Proving Temple's hypothesis for ¹A₁, ³B₂ and ¹B₂ in Li₂H₂⁶⁺ (T shape, R = 1.25 bohr)

Two electrons move in the continuum around fixed nuclei: Li(1), Li(2) and H(2) are each a distance R from H(1), with Li(1) and Li(2) opposite and H(2) at right angles to them, where R = 1.25. In atomic units Ĥ = h₁ + h₂ + 1/r₁₂, with h = −∇²/2 − 1/r_H(1) − 3/r_Li(1) − 3/r_Li(2) − 1/r_H(2). Energies omit the nuclear repulsion, 1/1.25 + 2·3/1.25 + 2·3/1.768 + 9/2.5 ≈ 12.594. The point group is C2v, with H(1) at (0, 0, −0.16), Li(1) at (0, 1.25, −0.16), Li(2) at (0, −1.25, −0.16) and H(2) at (0, 0, 1.09). In each of the sectors ¹A₁ (totally symmetric), ³B₂ (transforming like y) and ¹B₂, the levels are E₀ ≤ E₁ ≤ …, with each multiplet counted once. How much repulsion must a bound on E₁ keep for Temple's inequality to bound E₀?

Bounds are rounded outwards (lower ones and ρ down, upper ones up). Gaps and widths come from the printed numbers, and the gaps are rounded up.

For a normalized ψ of K symmetrized correlated Gaussians, λ = ⟨Ĥ⟩ is an upper bound and r = (Ĥ − λ)ψ is the residual. If λ < ρ ≤ E₁, then (Ĥ − E₀)(Ĥ − ρ) ≥ 0, which gives Temple's E₀ ≥ λ − ‖r‖²/(ρ − λ). Even with half its kinetic energy, h is certified to stay above −14. So with T the electrons' kinetic energy and any s > 0, Ĥ + c ≥ (T + s)/2 for c = 28 + s/2. Dividing the product by Ĥ + c discounts the residual's short wavelengths, and gives the weighted bound E₀ ≥ λ − μ(ρ + c)/(ρ − λ) for a certified μ ≥ 2⟨r|(T + s)⁻¹|r⟩. Both norms are rounded up far enough to cover the rounding of λ.

The states of h below −1.51 are counted by the eigenvalues above 1 of its Birman–Schwinger kernel. Expanding that in 2024 Sturmians, with a bound on the rest, shows that eigenvalue number 29 is at most 0.983, so there are only 28: 11×a₁ + 8×b₂ + 6×b₁ + 3×a₂. Gaussian orbitals |i⟩ approximate those, and 2×a₁ + b₁ + 3×b₂ + a₂ more allow for correlation. Bounds on their residuals prove h ≥ Σ eᵢ|i⟩⟨i| − 1.51(1 − P), where P projects on all 35. These are the main ones used below, with their radius about the centre of charge, their mean inverse distance from each kind of centre (which shows where they sit) and their e:

orbital | √⟨r²⟩ | ⟨1/r_H(1)⟩ | ⟨1/r_Li(1)⟩ | ⟨1/r_H(2)⟩ | e
1a₁ | 1.28 | 0.94 | 1.61 | 0.61 | −7.208
1b₂ | 1.33 | 0.83 | 1.72 | 0.58 | −7.074
2a₁ | 1.07 | 1.47 | 0.93 | 0.99 | −4.938
3a₁ | 1.40 | 0.97 | 0.66 | 1.00 | −4.023
2b₂ | 1.7 | 0.65 | 0.69 | 0.69 | −3.211
4a₁ | 2.0 | 0.69 | 0.59 | 0.55 | −3.110
3b₂ | 2.3 | 0.60 | 0.65 | 0.46 | −2.850
4b₂ | 1.8 | 0.70 | 0.78 | 0.51 | −2.670
6a₁ | 2.5 | 0.59 | 0.53 | 0.46 | −2.366

Without repulsion a configuration has its bare energy, the sum of its e. A state with an electron outside P is only known to lie above −7.208 − 1.51 = −8.718, a ceiling on every bound from these orbitals. Bazley's projection restores part of the repulsion: by Cauchy–Schwarz, 1/r₁₂ is at least the operator that is (Q r₁₂ Q)⁻¹ on a set Q of configurations and 0 elsewhere, so that replacement lowers every level. A bound is set either by an eigenvalue of the matrix inside Q or by something left outside. Q starts from the lowest two configurations. Each later step adds the lowest one outside if that holds the bound down, and otherwise the one that gains most at that step. The first few give a certificate: with their bare energies D on a diagonal and a rounded matrix M ≥ Q r₁₂ Q, completing squares in D + M⁻¹ − x leaves as many negative ones as there are eigenvalues below x. That is done with the exact M⁻¹ and shown rounded, without terms under 0.0005, and rounding M and x can leave it a little below the table's row for the same configurations. The conclusions use each table's last row, and not these short certificates. Each table also shows how far below λ the two bounds on E₀ fall with that ρ, rounded up.

¹A₁ has 13·14/2 (a₁⊗a₁) + 11·12/2 (b₂⊗b₂) + 7·8/2 (b₁⊗b₁) + 4·5/2 (a₂⊗a₂) = 195 configurations. With K = 256 (50 s), λ = −13.8460228, ‖r‖² = 0.326, s = 5, c = 30.5 and μ = 2.52×10⁻⁶.

added to Q | its bare energy | ρ set by | ρ | ρ − λ | Temple gap | weighted gap
nothing |  | (1b₂)² | −14.148 | −0.3019772 | no bound | no bound
(1a₁)² | −7.208 − 7.208 = −14.416 | Q's matrix | −13.775 | 0.0710228 | 4.60 | 0.0005935
(1b₂)² | −7.074 − 7.074 = −14.148 | Q's matrix | −12.952 | 0.8940228 | 0.365 | 0.0000495
1a₁ 2a₁ | −7.208 − 4.938 = −12.146 | Q's matrix | −12.922 | 0.9240228 | 0.353 | 0.0000480
(2a₁)² | −4.938 − 4.938 = −9.876 | Q's matrix | −12.913 | 0.9330228 | 0.350 | 0.0000476
1b₂ 4b₂ | −7.074 − 2.670 = −9.744 | Q's matrix | −12.903 | 0.9430228 | 0.346 | 0.0000471
1a₁ 4a₁ | −7.208 − 3.110 = −10.318 | Q's matrix | −12.894 | 0.9520228 | 0.343 | 0.0000467
all 195 |  | Q's matrix | −12.775 | 1.0710228 | 0.305 | 0.0000418

In this order it takes one configuration to lift ρ above λ. For the first three, with x = −12.924:

rows of M | rows of M⁻¹, to four decimals | diagonal of D + M⁻¹ − x
1.559  −0.819  0.108 | 0.8818  0.4656  0.0606 | −0.6102
−0.819  1.603  −0.398 | 0.4656  0.9141  0.2110 | −0.3099
0.108  −0.398  1.486 | 0.0606  0.2110  0.7251 | 1.5031

The quadratic form is about 1.503(v₃ + 0.040v₁ + 0.140v₂)² − 0.613(v₁ − 0.746v₂)² + 0.0015v₂². Outside Q nothing is below 1a₁ 3a₁ at −11.231, so E₁ ≥ −12.924, against the table's −12.922.

³B₂ has 13·11 (a₁⊗b₂) + 7·4 (b₁⊗a₂) = 171 configurations. With K = 256 (53 s), λ = −13.83038383, ‖r‖² = 0.313, s = 5, c = 30.5 and μ = 1.05×10⁻⁶.

added to Q | its bare energy | ρ set by | ρ | ρ − λ | Temple gap | weighted gap
nothing |  | 1b₂ 2a₁ | −12.012 | 1.81838383 | 0.173 | 0.00001068
1a₁ 1b₂ | −7.208 − 7.074 = −14.282 | 1b₂ 2a₁ | −12.012 | 1.81838383 | 0.173 | 0.00001068
1b₂ 2a₁ | −7.074 − 4.938 = −12.012 | Q's matrix | −11.400 | 2.43038383 | 0.129 | 0.00000826
2a₁ 3b₂ | −4.938 − 2.850 = −7.788 | Q's matrix | −11.389 | 2.44138383 | 0.129 | 0.00000822
1a₁ 4b₂ | −7.208 − 2.670 = −9.878 | Q's matrix | −11.382 | 2.44838383 | 0.128 | 0.00000820
1a₁ 3b₂ | −7.208 − 2.850 = −10.058 | Q's matrix | −11.377 | 2.45338383 | 0.128 | 0.00000819
1a₁ 2b₂ | −7.208 − 3.211 = −10.419 | Q's matrix | −11.374 | 2.45638383 | 0.128 | 0.00000818
all 171 |  | Q's matrix | −11.345 | 2.48538383 | 0.126 | 0.00000810

Dropping the repulsion already gives ρ > λ. For the first three, with x = −11.39:

rows of M | rows of M⁻¹, to four decimals | diagonal of D + M⁻¹ − x
2.401  −0.343  −0.001 | 0.4292  0.0888  0.0105 | −2.4628
−0.343  1.691  −0.279 | 0.0888  0.6213  0.0725 | −0.0007
−0.001  −0.279  2.393 | 0.0105  0.0725  0.4263 | 4.0283

The quadratic form is about 4.028(v₃ + 0.003v₁ + 0.018v₂)² − 2.463(v₁ − 0.036v₂)² + 0.0012v₂². Outside Q nothing is below 1b₂ 3a₁ at −11.097, so E₁ ≥ −11.39, against the table's −11.389.

¹B₂ has 13·11 (a₁⊗b₂) + 7·4 (b₁⊗a₂) = 171 configurations. With K = 256 (55 s), λ = −12.6474632, ‖r‖² = 0.318, s = 5, c = 30.5 and μ = 4.78×10⁻⁶.

added to Q | its bare energy | ρ set by | ρ | ρ − λ | Temple gap | weighted gap
nothing |  | 1b₂ 2a₁ | −12.012 | 0.6354632 | 0.501 | 0.0001391
1a₁ 1b₂ | −7.208 − 7.074 = −14.282 | 1b₂ 2a₁ | −12.012 | 0.6354632 | 0.501 | 0.0001391
1b₂ 2a₁ | −7.074 − 4.938 = −12.012 | Q's matrix | −11.283 | 1.3644632 | 0.234 | 0.0000674
1a₁ 4b₂ | −7.208 − 2.670 = −9.878 | Q's matrix | −11.262 | 1.3854632 | 0.230 | 0.0000664
1a₁ 3b₂ | −7.208 − 2.850 = −10.058 | Q's matrix | −11.252 | 1.3954632 | 0.228 | 0.0000660
1a₁ 2b₂ | −7.208 − 3.211 = −10.419 | Q's matrix | −11.244 | 1.4034632 | 0.227 | 0.0000656
1b₂ 6a₁ | −7.074 − 2.366 = −9.440 | Q's matrix | −11.239 | 1.4084632 | 0.226 | 0.0000654
all 171 |  | Q's matrix | −11.187 | 1.4604632 | 0.218 | 0.0000633

Dropping the repulsion already gives ρ > λ. For the first three, with x = −11.263:

rows of M | rows of M⁻¹, to four decimals | diagonal of D + M⁻¹ − x
0.764  −0.220  −0.080 | 1.3817  0.2213  0.0862 | −1.6373
−0.220  1.484  −0.284 | 0.2213  0.7280  0.1116 | −0.0210
−0.080  −0.284  2.012 | 0.0862  0.1116  0.5162 | 1.9012

The quadratic form is about 1.901(v₃ + 0.045v₁ + 0.059v₂)² − 1.641(v₁ − 0.132v₂)² + 0.0010v₂². Outside Q nothing is below 1b₂ 3a₁ at −11.097, so E₁ ≥ −11.263, against the table's −11.262.

Below, E₀ is enclosed by λ and the smallest gap. Separate Ritz calculations bound E₁ from above. The width of E₀'s enclosure is given relative to the ionization energy (the ion's ground energy, from a separate trial function, less this level's upper bound: −7.200 + 13.846 = 6.646 for ¹A₁, −7.200 + 13.830 = 6.630 for ³B₂, −7.200 + 12.647 = 5.447 for ¹B₂).

sector | leading configurations of E₀ → E₁ (uncertified) | E₀ | width | E₁ | E₁ − E₀
¹A₁ | (1a₁)² (61%) → (1b₂)² (57%) | [−13.8460646, −13.8460228] | 0.00063% | [−12.775, −12.624] | [1.071, 1.223]
³B₂ | 1a₁ 1b₂ (over 99%) → 1b₂ 2a₁ (98%) | [−13.83039193, −13.83038383] | 0.00012% | [−11.345, −11.317] | [2.485, 2.514]
¹B₂ | 1a₁ 1b₂ (93%) → 1b₂ 2a₁ (90%) | [−12.6475265, −12.6474632] | 0.0012% | [−11.187, −11.091] | [1.460, 1.557]

The lowest triplet is ³B₂, as the same methods give ³A₁ ≥ −11.474, ³B₁ ≥ −10.388 and ³A₂ ≥ −10.262.